Raising a 2-RDM bound without knowing the answer: 5 electrons in 5 orbitals of C₃⁻ as a chain with spacing 1.35 Å and an angle of 65°

C₃⁻, as a chain with spacing 1.35 Å and an angle of 65°. It lies in the yz plane. We keep 5 electrons in 5 localized ROHF/6-31G orbitals of the doublet, and freeze the other 14. Filled in the mean field: 1 = σ(C2–C3), 2 = sp(C2). Half filled: 3 = πx*(C1–C3). Empty: 4 = π*(C2–C3), 5 = σ*(C2–C3).

H = Σ h_pq E_pq + ½ Σ (pq|rs)(E_pq E_rs − δ_qr E_ps), where E_pq = a_p†a_q + b_p†b_q, and a and b annihilate up and down electrons. Our bounds are for this finite model, defined by these rounded integrals, with h_pq = h_qp, (pq|rs) = (qp|rs) = (rs|pq) and all others zero. All energies are in millihartree.
h11 = −2581, h22 = −1970, h33 = −1343, h44 = −1473, h55 = −1350, h12 = −154, h14 = −33, h15 = −40, h24 = −8, h25 = −101, h45 = −21
(11|11) = 680, (11|22) = 443, (11|33) = 402, (11|44) = 502, (11|55) = 628, (22|22) = 508, (22|33) = 299, (22|44) = 363, (22|55) = 448, (33|33) = 419, (33|44) = 406, (33|55) = 393, (44|44) = 571, (44|55) = 510, (55|55) = 626
(12|12) = 45, (13|13) = 19, (14|14) = 29, (15|15) = 133, (23|23) = 4, (24|24) = 64, (25|25) = 33, (34|34) = 18, (35|35) = 15, (45|45) = 35
(11|12) = 42, (11|14) = 12, (11|15) = −27, (11|24) = −17, (11|25) = 50, (11|45) = 13, (22|12) = 12, (22|14) = 13, (22|15) = 67, (22|24) = 71, (22|25) = −2, (33|12) = −10, (33|14) = 2, (33|15) = −54, (33|24) = −40, (33|25) = 17, (33|45) = −6, (44|12) = 13, (44|14) = 1, (44|15) = −90, (44|24) = −69, (44|25) = 28, (44|45) = 11, (55|12) = 31, (55|14) = 13, (55|15) = −25, (55|24) = −14, (55|25) = 39, (55|45) = 10
(12|14) = −9, (12|15) = 15, (12|24) = 8, (12|25) = 21, (12|45) = 29, (13|23) = 1, (13|34) = −3, (13|35) = −14, (14|15) = 7, (14|24) = 4, (14|25) = 14, (14|45) = −22, (15|24) = 65, (15|45) = 4, (23|34) = −5, (23|35) = −1, (24|25) = −8, (25|45) = 2

We want a good lower bound on the energy E of the lowest doublet, and will compare with a trial state only at the end. The variational 2-RDM (two-electron reduced density matrix) lower bound, or bootstrap, is a semidefinite program. Its unknowns are the one- and two-body moments (expectation values), and it minimizes ⟨H⟩ under conditions that the true state meets. The moments that it finds, the minimizer, need not be those of any state. They can be taken real, and averaged over spin rotations and the changes of orbitals' signs that leave H unchanged. For an open shell, averaging over rotations makes the program smaller but the bound weaker. We start with the sum rules ⟨N⟩ = 5, ⟨E_pq N⟩ = 5⟨E_pq⟩ and ⟨S²⟩ = ¾, and with ⟨O†O⟩ ≥ 0 for every O that removes two electrons (the P condition), adds two (Q) or moves one (G). At each step we try further conditions, going on to larger ones, up to a limit, if none gains much. We shortlist them by their results, and from that list keep the cheapest that gains at least two thirds as much as the best.

For orbital 1, say, n1 = E11, m1 = 2 − n1, q1 = n1 − 1, S1 is its spin, and z1, s1 and d1 project on zero, single and double occupation. Numbers are computed in floating point unless they are called proved. Proved bounds are rounded outwards. Unproved energies and gains can be off by 1 in their last digit, as we round them so that they add up. Working uses the printed numbers, an expectation value given without working uses the unrounded moments, and a 0 may be a small number rounded.

Step 1. P, Q and G give −6216.268. We show a few of the moments, rounded, in units of 10⁻⁴.
moment | meaning | minimizer
n4 | electrons in π*(C2–C3) | 118
m1 | holes in σ(C2–C3) | 111
n5 | electrons in σ*(C2–C3) | 109
m1n5 | holes in σ(C2–C3) times electrons in σ*(C2–C3) | 182
m2n4 | holes in sp(C2) times electrons in π*(C2–C3) | 141
m2n5 | holes in sp(C2) times electrons in σ*(C2–C3) | 78
S2·S4 | spin correlation of sp(C2) and π*(C2–C3) | −33
S3·S4 | spin correlation of πx*(C1–C3) and π*(C2–C3) | 23
S1·S5 | spin correlation of σ(C2–C3) and σ*(C2–C3) | −21
E51E42 | electrons from σ(C2–C3) to σ*(C2–C3) and from sp(C2) to π*(C2–C3) | −1217
E51² | a pair from σ(C2–C3) to σ*(C2–C3) | −1056
E42² | a pair from sp(C2) to π*(C2–C3) | −872

Erdahl's T1 condition is ⟨O†O + OO†⟩ ≥ 0 for any sum O of products of three annihilators. The three-body terms cancel. T2 is like T1, but for products of a creator followed by two annihilators. The negative eigenvalues of the whole T1 matrix, over spin orbitals, add up to −295 in those units, with most weight on products of the orbitals 135 (19%), 125 (14%), 134 (12%) and 234 (12%). Those of T2 add up to −1105, led by 3†15 (7%), 5†15 (7%), 4†15 (6%) and 1†13 (5%).

To find the numbered tests, we scan thousands of simple inequalities at the minimizer, and pick a few that it breaks, favouring short ones with a large estimated gain.

(1) An odd number of electrons in σ(C2–C3), sp(C2) and σ*(C2–C3) leaves a net spin. With Y = m1 + m2 − n5 − 1 and T = S1 + S2 + S5, Y + 2Tz is odd, so its square is at least 1, and averaging over rotations gives 3Y² + 4T² ≥ 3.
⟨Y²⟩ = ⟨1 − m1 − m2 + 3 n5 + 2 z1 + 2 z2 + 2 d5 + 2 m1m2 − 2 m1n5 − 2 m2n5⟩ = 10000 − 111 − 108 + 3(109) + 2(39) + 2(32) + 2(40) + 2(56) − 2(182) − 2(78) = 9922
⟨T²⟩ = ⟨¾ s1 + ¾ s2 + ¾ s5 + 2 S1·S2 + 2 S1·S5 + 2 S2·S5⟩ = ¾(33) + ¾(45) + ¾(29) + 2(−10) + 2(−21) + 2(7) ≈ 32
⟨3Y² + 4T² − 3⟩ = 3(9922) + 4(32) − 30000 = −106, which is impossible.

T2′ extends T2 by letting each of its two squares add its own single annihilators, on any of the same orbitals, to O.
(2) This tests the amplitude for moving two electrons from sp(C2) and π*(C2–C3) to σ(C2–C3) and σ*(C2–C3) with the T2′ operators u = E41a5, v = E52a5 and w = m1a2, writing (u,v) for ⟨u†v + vu†⟩.
(u,u) = ⟨n5 + ½ m1n4 − ½ m1n5 − ½ n4n5 − 2 S1·S4⟩ = 109 + ½(71) − ½(182) − ½(60) − 2(7) = 9.5
(v,v) = ⟨n5 − d5 − 2 S2·S5⟩ = 109 − 40 − 2(7) = 55
(w,w) = ⟨m1 + 2 z1⟩ = 111 + 2(39) = 189
(u,v) = ⟨E52E14⟩ = −19
(u,w) = ⟨½ E52E14⟩ = ½(−19) = −9.5
(v,w) = ⟨−½ m1n5⟩ = −½(182) = −91
For O = 2u + 2v + w, (O,O) = 4(9.5) + 4(55) + 189 + 8(−19) + 4(−9.5) + 4(−91) = −107, which is impossible.

Braces limit O to some orbitals. Three sets in braces give the orbitals for each of O's three factors. Doublet or quartet limits O to that spin. The Brillouin conditions are ⟨[H, E_pq]⟩ = 0, which holds in any eigenstate.
A condition's cost is its number of Lagrange multipliers: one for an equation or inequality, and r(r + 1)/2 for each spin block with r rows, which makes 1000 for P, Q and G. Its least eigenvalue is that of its matrix at the current minimizer, in the moments' units, with a row for each distinct product of operators. Its gain is the rise in the bound when we add it and solve again.
To search for good orbitals for a type of condition, we estimate the gains of many choices, solve with up to three of the most promising, and list the best. Other candidates may just take the orbitals of a numbered test. In all we solve with 12 conditions, and list 8.
condition | cost | least eigenvalue | gain
(2) alone | 1 | – | 0.133
(1) alone | 1 | – | 0.069
(2) with any coefficients | 6 | −12 | 0.133
(1) for every choice of orbitals | 10 | – | 0.197
Brillouin conditions | 10 | – | 0.000
T1 on {1,2,5} | 37 | −8.3 | 0.279
quartet T2 on {1,4,5}†{1,5}{2,5} | 45 | −12 | 0.490
T2 on {1,5}†{3}{1,5} | 46 | −38 | 0.591
Nothing comes from the Brillouin conditions, since P, Q and G are the same in any orbitals, so that no rotation of the minimizer can lower its energy. We keep quartet T2 on {1,4,5}†{1,5}{2,5}, and the bound rises to −6215.778.

Step 2. From here on we mostly pick moments that have changed a lot, or that a test below depends on.
moment | meaning | last minimizer | minimizer
n4 | electrons in π*(C2–C3) | 118 | 108
S2·S3 | spin correlation of sp(C2) and πx*(C1–C3) | −21 | −37
S3·S4 | spin correlation of πx*(C1–C3) and π*(C2–C3) | 23 | 25
S3·S5 | spin correlation of πx*(C1–C3) and σ*(C2–C3) | −2 | 4
E41E52 | electrons from σ(C2–C3) to π*(C2–C3) and from sp(C2) to σ*(C2–C3) | 348 | 291

The negative eigenvalues of T1 add up to −265, led by 135 (21%), 234 (17%), 145 (14%) and 235 (12%). Those of T2 add up to −912, led by 3†15 (7%), 1†23 (5%), 2†15 (5%) and 2†23 (5%).

(3) The spin of πx*(C1–C3) can couple to π*(C2–C3) only while that holds one electron, and S3·S4 is −¾ in a singlet and ¼ in a triplet. So S3·S4 ≤ ¼ s4.
⟨¼ s4 − S3·S4⟩ = ¼(47) − 25 = −13.25, which is impossible.

(4) The spin of sp(C2) can't pair fully with πx*(C1–C3) and π*(C2–C3) at once. They have spin j ≤ 1, and its product with a spin ½ is at least −(j + 1)/2. So S2·(S3 + S4) ≥ −s2.
⟨s2 + S2·S3 + S2·S4⟩ = 47 + (−37) + (−34) = −24, which is impossible.

We can ask that a few orbitals have a positive reduced density matrix, with only the electron numbers and spins that the other orbitals can complete. Its higher moments are new unknowns, shared with any other condition on those orbitals. A density matrix has a row for each allowed state. Higher moments are chosen to make the least eigenvalue as large as possible, even where kept conditions share them.
We solve with 12 conditions, and list 8.
condition | cost | least eigenvalue | gain
(4) alone | 1 | – | 0.039
density matrix of {3,4} | 15 | −6.6 | 0.042
(3) for every choice of orbitals | 20 | – | 0.045
quartet T1 | 55 | −4.3 | 0.125
density matrix of {2,3,4} | 103 | −1.7 | 0.175
T1 on {1,5}{1,5}{1,2,3,4} | 111 | −24 | 0.500
T2′ on {1,5}†{3}{1,5} | 115 | −35 | 0.315
T2 on {1,5}†{1,3}{3,5} | 126 | −35 | 0.320
We keep T1 on {1,5}{1,5}{1,2,3,4}, and the bound rises to −6215.278.

Step 3.
moment | meaning | last minimizer | minimizer
m2 | holes in sp(C2) | 105 | 100
S1·S3 | spin correlation of σ(C2–C3) and πx*(C1–C3) | 9 | −4
S2·S3 | spin correlation of sp(C2) and πx*(C1–C3) | −37 | −11
S2·S5 | spin correlation of sp(C2) and σ*(C2–C3) | 10 | 8
E21 | an electron from σ(C2–C3) to sp(C2) | 9 | 15

The negative eigenvalues of T1 add up to −183, led by 234 (21%), 135 (14%), 134 (13%) and 245 (10%). Those of T2 add up to −595, led by 3†24 (6%), 4†34 (6%), 1†24 (5%) and 1†13 (4%).

(5) An odd number of electrons in sp(C2), π*(C2–C3) and σ*(C2–C3) leaves a net spin. With Y = m2 − n4 − n5 + 1 and T = S2 + S4 + S5, Y + 2Tz is odd, so 3Y² + 4T² ≥ 3.
⟨Y²⟩ = ⟨1 + 3 m2 − n4 − n5 + 2 z2 + 2 d4 + 2 d5 − 2 m2n4 − 2 m2n5 + 2 n4n5⟩ = 10000 + 3(100) − 103 − 108 + 2(26) + 2(26) + 2(34) − 2(143) − 2(59) + 2(47) = 9951
⟨T²⟩ = ⟨¾ s2 + ¾ s4 + ¾ s5 + 2 S2·S4 + 2 S2·S5 + 2 S4·S5⟩ = ¾(48) + ¾(51) + ¾(39) + 2(−33) + 2(8) + 2(−13) = 27.5
⟨3Y² + 4T² − 3⟩ = 3(9951) + 4(27.5) − 30000 = −37, which is impossible.

(6) This tests the spins and occupations of sp(C2), πx*(C1–C3) and π*(C2–C3) with the T2′ operators u = E43a4, v = a2E23 and w = n4a3.
(u,u) = ⟨n4 − d4 − 2 S3·S4⟩ = 103 − 26 − 2(23) = 31
(v,v) = ⟨m2 − z2 − 2 S2·S3⟩ = 100 − 26 − 2(−11) = 96
(w,w) = ⟨n4 + 2 d4⟩ = 103 + 2(26) = 155
(u,v) = ⟨−¼ m2n4 + S2·S4⟩ = −¼(143) + (−33) ≈ −69
(u,w) = ⟨−½ n4 − d4⟩ = −½(103) − 26 = −77.5
(v,w) = ⟨½ m2n4⟩ = ½(143) = 71.5
For O = 4u + 2v + w, (O,O) = 16(31) + 4(96) + 155 + 16(−69) + 8(−77.5) + 4(71.5) = −403, which is impossible.

We solve with 20 conditions, and list 11.
condition | cost | least eigenvalue | gain
(5) alone | 1 | – | 0.010
(6) alone | 1 | – | 0.050
(6) with any coefficients | 6 | −19 | 0.066
(5) for every choice of orbitals | 10 | – | 0.010
T1 on {2,3,4} | 37 | −13 | 0.118
T2 on {3}†{1,4}{2,5} | 46 | −14 | 0.096
quartet T1 | 55 | −6.6 | 0.094
quartet T2 on {1,2,4}†{1,4,5}{2,4,5} | 171 | −5.3 | 0.158
T2′ on {3}†{1,4}{2,5} | 181 | −14 | 0.096
T1 on {1,2,4,5} | 220 | −6.6 | 0.241
density matrices of {1,2,4}, {1,3,5} and {2,3,4} | 309 | −1.5 | 0.311
We keep T1 on {1,2,4,5}, and the bound rises to −6215.037.

Step 4.
moment | meaning | last minimizer | minimizer
s3 | πx*(C1–C3) singly occupied | 9996 | 9988
q3n4 | excess electrons in πx*(C1–C3) times electrons in π*(C2–C3) | −1 | −12
S2·S3 | spin correlation of sp(C2) and πx*(C1–C3) | −11 | −7
S3·S5 | spin correlation of πx*(C1–C3) and σ*(C2–C3) | −9 | −8
E41E51 | electrons from σ(C2–C3) to π*(C2–C3) and from σ(C2–C3) to σ*(C2–C3) | 31 | −20

The negative eigenvalues of T1 add up to −100, led by 234 (32%), 134 (16%), 135 (10%) and 235 (10%). Those of T2 add up to −296, led by 4†34 (9%), 3†24 (8%), 1†13 (6%) and 5†15 (5%).

(7) W = 5 S2·S4 − 3 S3·S4 vanishes unless π*(C2–C3) has an unpaired electron. If only orbital 2 has one too, W ≥ −15/4, and if only 3 has, W ≥ −¾. If both have, W is ½ in the quartet and −4 or 3 in the doublets. So W ≥ −4 s4.
⟨4 s4 + 5 S2·S4 − 3 S3·S4⟩ = 4(52) + 5(−33) − 3(22) = −23, which is impossible.

(8) While πx*(C1–C3) holds one electron, the other orbitals have spin 0 or 1, to make ½ in all. Then S3·S = ½(S² + S3² − (S − S3)²) is ¾ or −¼. So S3·S ≤ ¾ s3.
⟨S3·S⟩ = ⟨¾ s3 + S1·S3 + S2·S3 + S3·S4 + S3·S5⟩ = ¾(9988) + (−3) + (−7) + 22 + (−8) = 7495
⟨¾ s3 − S3·S⟩ = ¾(9988) − 7495 = −4, which is impossible.

We solve with 16 conditions, and list 11.
condition | cost | least eigenvalue | gain
(8) alone | 1 | – | 0.038
T1 on {2}{3}{4} | 4 | −12 | 0.107
(8) for every choice of orbitals | 5 | – | 0.038
Brillouin conditions | 10 | – | 0.000
T2 on {2,4}†{3}{2,4} | 46 | −15 | 0.141
quartet T1 | 55 | −2.1 | 0.036
(7) for every choice of orbitals | 60 | – | 0.018
density matrix of {2,3,4} | 103 | −1.5 | 0.170
T2′ on {2,4}†{3}{2,4} | 115 | −15 | 0.142
T1 on {1,2,3,4} | 220 | −15 | 0.151
density matrices of {1,2,4}, {1,3,5} and {2,3,4} | 309 | −1.5 | 0.268
We keep the density matrices of {1,2,4}, {1,3,5} and {2,3,4}, and the bound rises to −6214.769.

Step 5.
moment | meaning | last minimizer | minimizer
S2·S3 | spin correlation of sp(C2) and πx*(C1–C3) | −7 | −4
S3·S4 | spin correlation of πx*(C1–C3) and π*(C2–C3) | 22 | 6
S3·S5 | spin correlation of πx*(C1–C3) and σ*(C2–C3) | −8 | −3
E21E54 | electrons from σ(C2–C3) to sp(C2) and from π*(C2–C3) to σ*(C2–C3) | −92 | −95
E41E52 | electrons from σ(C2–C3) to π*(C2–C3) and from sp(C2) to σ*(C2–C3) | 297 | 217

The negative eigenvalues of T1 add up to −59, led by 234 (25%), 135 (20%), 235 (17%) and 134 (17%). Those of T2 add up to −158, led by 1†13 (11%), 1†23 (9%), 2†23 (8%) and 2†13 (8%).

The stability condition is ⟨[O†, [H, O]]⟩ ≥ 0 for every combination O of the E_pq, which keeps N and S and so can't lower the energy.
We solve with 8 conditions, and list 6.
condition | cost | least eigenvalue | gain
density matrix of {2,3,4} | 103 | 0 | 0.000
stability condition | 325 | – | 0.000
density matrices of {1,2,3}, {1,2,5}, {1,3,4} and {1,4,5} | 412 | −0.79 | 0.028
T2 on {1,2,4,5}†{3}{1,2,4,5} | 664 | −18 | 0.158
quartet T2 on {1,2,3,5}†{1,3,4,5}{2,3,4,5} | 820 | −2.3 | 0.073
all of T1 | 875 | −14 | 0.130
The last addition has cut the gain of the density matrix of {2,3,4} from 0.170 to 0.000. We keep T2 on {1,2,4,5}†{3}{1,2,4,5}, and the bound rises to −6214.611.

We stop here, as the conditions' gains have become small next to their total so far.

How much is still missing? The bound has risen by 1.657, while the sum of T2's negative eigenvalues, in units of 10⁻⁴, has gone from −1105 to −44. But that sum can't see what T2 itself misses, so a small one doesn't mean a small gap. To know, we need an upper bound.
A configuration lists the number of electrons in each orbital. The upper bound comes from a trial state, here the lowest doublet eigenvector, at −6214.443. Its main configurations, with their weights rounded down, are 22100 98.9%, 11111 0.37%, 02102 0.26%, 20120 0.19%, 21110 0.11%, 12101 0.02%. So the gap was 1.825 and is now 0.168, with 91% of it closed.

These five additions cost 1349. Leaving out each addition in turn would lose 0.000, 0.000, 0.182, 0.013 and 0.158. So T1 on {1,5}{1,5}{1,2,3,4}, for one, could now be dropped. For comparison, P, Q and G would leave 0.199 with all of T1 at a cost of 875, or 0.029 with all of T2′ at a cost of 10455.

For the member of the multiplet with Sz = S, which S₊ annihilates, instead of the average over rotations, P, Q and G alone would cost 2795 and leave an energy gap of 0.593.

For the conditions that we kept, the Lagrange multipliers write H as a constant plus terms with nonnegative expectation values (a sum-of-squares certificate, too long to print). Rounding them and the trial state, checking in exact arithmetic and rounding the result outwards proves −6214.612 ≤ E ≤ −6214.443.
Evaluating the certificate in the trial state shows where the remaining gap is, rounded so as to add up: 0.004 in P, 0.004 in Q, 0.081 in G, 0.038 in T1 on {1,2,4,5}, 0.001 in the density matrices of {1,2,4}, {1,3,5} and {2,3,4} and 0.040 in T2 on {1,2,4,5}†{3}{1,2,4,5}. The other conditions have under 0.001 each.